Finite-size gap criteria for an anisotropic spin-½ ladder with an exact ground state

On an infinite chain with the rung singlet |s⟩ and the rung triplets |+⟩, |0⟩, |−⟩, Ω has amplitudes ⋯A(s₁)A(s₂)⋯, where
A(s) = [[3,0], [0,3]]
A(+) = [[0,8], [0,0]]
A(0) = [[1,0], [0,−1]]
A(−) = [[0,0], [−1,0]]
In H = Σhᵢ, each h projects 2 adjacent sites on the kernel of their density matrix in Ω. Bound the bulk gap Δ.

All bounds are rounded outwards (lower ones down, upper ones up). The percentage width comes from the printed bounds, as does the percentage after “at least”, which is rounded down.

The entries of A(s₁)A(s₂) give the 2-site states that occur in Ω:
(1,1): 9|ss⟩ + 3|s0⟩ − 8|+−⟩ + 3|0s⟩ + |00⟩
(1,2): 24|s+⟩ + 24|+s⟩ − 8|+0⟩ + 8|0+⟩
(2,1): −3|s−⟩ + |0−⟩ − 3|−s⟩ − |−0⟩
(2,2): 9|ss⟩ − 3|s0⟩ − 3|0s⟩ + |00⟩ − 8|−+⟩
They span 4 of 16 dimensions. Products of length 1 span all 2×2 matrices and 2 sites have exactly 4 zero-energy states. So on any longer stretch those differ only by their end indices, and Ω is the infinite chain's only one. The range of h is the orthogonal complement, spanned by these orthogonal vectors (squared norms in brackets):
φ₁ = |++⟩ (1)
φ₂ = |−−⟩ (1)
φ₃ = |s0⟩ − |0s⟩ (2); φ₄ = |ss⟩ + |+−⟩ − |00⟩ + |−+⟩ (4); φ₅ = 4|s0⟩ + 3|+−⟩ + 4|0s⟩ − 3|−+⟩ (50); φ₆ = 3|ss⟩ + 5|+−⟩ + 13|00⟩ + 5|−+⟩ (228)
φ₇ = |s+⟩ − |+s⟩ (2); φ₈ = |+0⟩ + |0+⟩ (2); φ₉ = |s+⟩ + |+s⟩ + 3|+0⟩ − 3|0+⟩ (20)
φ₁₀ = |s−⟩ − |−s⟩ (2); φ₁₁ = |0−⟩ + |−0⟩ (2); φ₁₂ = |s−⟩ + 3|0−⟩ + |−s⟩ − 3|−0⟩ (20)

H² is H plus anticommutators, and only those of overlapping terms can be negative. Projectors obey {h₁,h₂} ≥ −c(h₁ + h₂), where c² is the largest eigenvalue x < 1 of h₁h₂. Its distinct blocks with such an x above 0, with the inner products of the unnormalized vectors:
On the 20 states connected to |sss⟩ h₁ and h₂ have ranks 14 and 14; x = 0.139
On the 15 states connected to |ss+⟩ h₁ and h₂ have ranks 11 and 11; x = 0.149
φ₁|s⟩, φ₁|0⟩, φ₇|+⟩, φ₈|+⟩, φ₉|+⟩ against |s⟩φ₁, |0⟩φ₁, |+⟩φ₇, |+⟩φ₈, |+⟩φ₉: [[0,0,−1,0,1], [0,0,0,1,3], [1,0,−1,0,−1], [0,1,0,1,−3], [1,−3,1,3,−8]]; (25x − 4)(x − 1)⁴ = 0; x = 4/25
So c ≤ 2/5: H² ≥ (1 − 2c)H gives Δ ≥ 1/5.

Finite-size criteria. Let εₘ be the least nonzero level of m consecutive terms. Here ε₅ ≥ 0.3458, so for weights wⱼ the translates of (Σwⱼhⱼ)² sum to at least ε₅(Σwⱼ)²H/5, by Cauchy–Schwarz. That sum counts the products of terms n apart with weight qₙ = Σwⱼwⱼ₊ₙ. Compared with q₁H², it lacks only products of commuting terms, which are ≥ 0, and h² = h bounds its excess.
Knabe's flat weights: w = (1, 1, 1, 1, 1), q = (5, 4, 3, 2, 1), so 4H² + H ≥ (5²/5)·0.3458H, and Δ ≥ 0.182.
Gosset and Mozgunov's j(m + 1 − j): w = (5, 8, 9, 8, 5), q = (259, 224, 154, 80, 25), so 224H² + 35H ≥ (35²/5)·0.3458H, and Δ ≥ 0.221.

The transfer map E(X) = ΣA(s)XA(s)ᵀ is [[10,64], [1,10]] on X₁₁,X₂₂ and 8 on X₁₂ (likewise transposed). From (x − 2)(x − 8)²(x − 18) = 0 its top eigenvalue is λ = 18, with left eigenvector L = diag(1, 8) and right R = diag(8, 1). The next in modulus is 8, so the correlation length is 1.23.

Upper bound. Superpose, with phases zˣ = e^(ikx), the states in which site x has B in place of A, where B(s) = 3e₁₂, B(+) = 0, B(0) = e₁₂, B(−) = −e₂₂ in matrix units eᵢⱼ. A term of H feels only the copies with B under it, and each φ with N ≠ 0 contributes:
φ | N = ⟨φ|BA + zAB⟩ | tr(N†LNR)/‖φ‖²
φ₂ | e₂₁ | 64
φ₃ | −6e₁₂ | 18
φ₄ | 10e₁₂ | 25
φ₆ | 14e₁₂ | 49/57
φ₁₀ | −3e₁₁ + 3e₂₂ | 72
φ₁₁ | −e₁₁ + e₂₂ | 8
φ₁₂ | −6e₁₁ − 6e₂₂ | 144/5
The sum 61748/285, over λ²tr(LR) = 5184, is the energy per site: 0.04179 at k = 0. Copies 0,1,2,3 sites apart overlap by 1/16, 1/36, 1/81, 4/729, and the Fourier sum of all overlaps is the squared norm per site, 13/80. So Δ ≤ 0.258. The single mode Σₓe^(ikx)(Oₓ − ⟨O⟩)Ω with O = |s⟩⟨+| and k = 0 gives 8/19. Optimizing B on 1, 2, 3, 4 sites (12, 48, 192, 768 parameters, 5 s) gives Δ ≤ 0.2571, 0.2567, 0.2566, 0.2566 at k = 0.

The lower bounds from each length follow. A semidefinite program also finds a γ for which H² − γH splits into positive m-term pieces and positive distant products, so Δ ≥ γ.
m | largest matrix | εₘ ≥ | Knabe | Gosset–Mozgunov | unknowns in the program | γ | seconds
2 | 20 | 3/5 | 1/5 | 1/5 | 24 | 0.225 | 0.05
3 | 70 | 0.4523 | 0.178 | 0.211 | 425 | 0.2471 | 0.4
4 | 252 | 0.3835 | 0.178 | 0.218 | – | not run | 0.1
5 | 924 | 0.3458 | 0.182 | 0.221 | – | not run | 3

So 0.2471 ≤ Δ ≤ 0.2566, a width of 3.7% of the upper bound. The level ε₅ exceeds Δ by at least 34%.

Multiplying A(s) by t and rebuilding h gives these brackets, from γ on 3 terms and B on 3 sites:
t | correlation length | Δ
1/3 | 1.96 | 0.117 to 0.118
1/2 | 1.16 | 0.282 to 0.283
1 | 1.23 | 0.247 to 0.257
2 | 3.98 | 0.0251 to 0.0307
3 | 8.49 | 0.00268 to 0.00687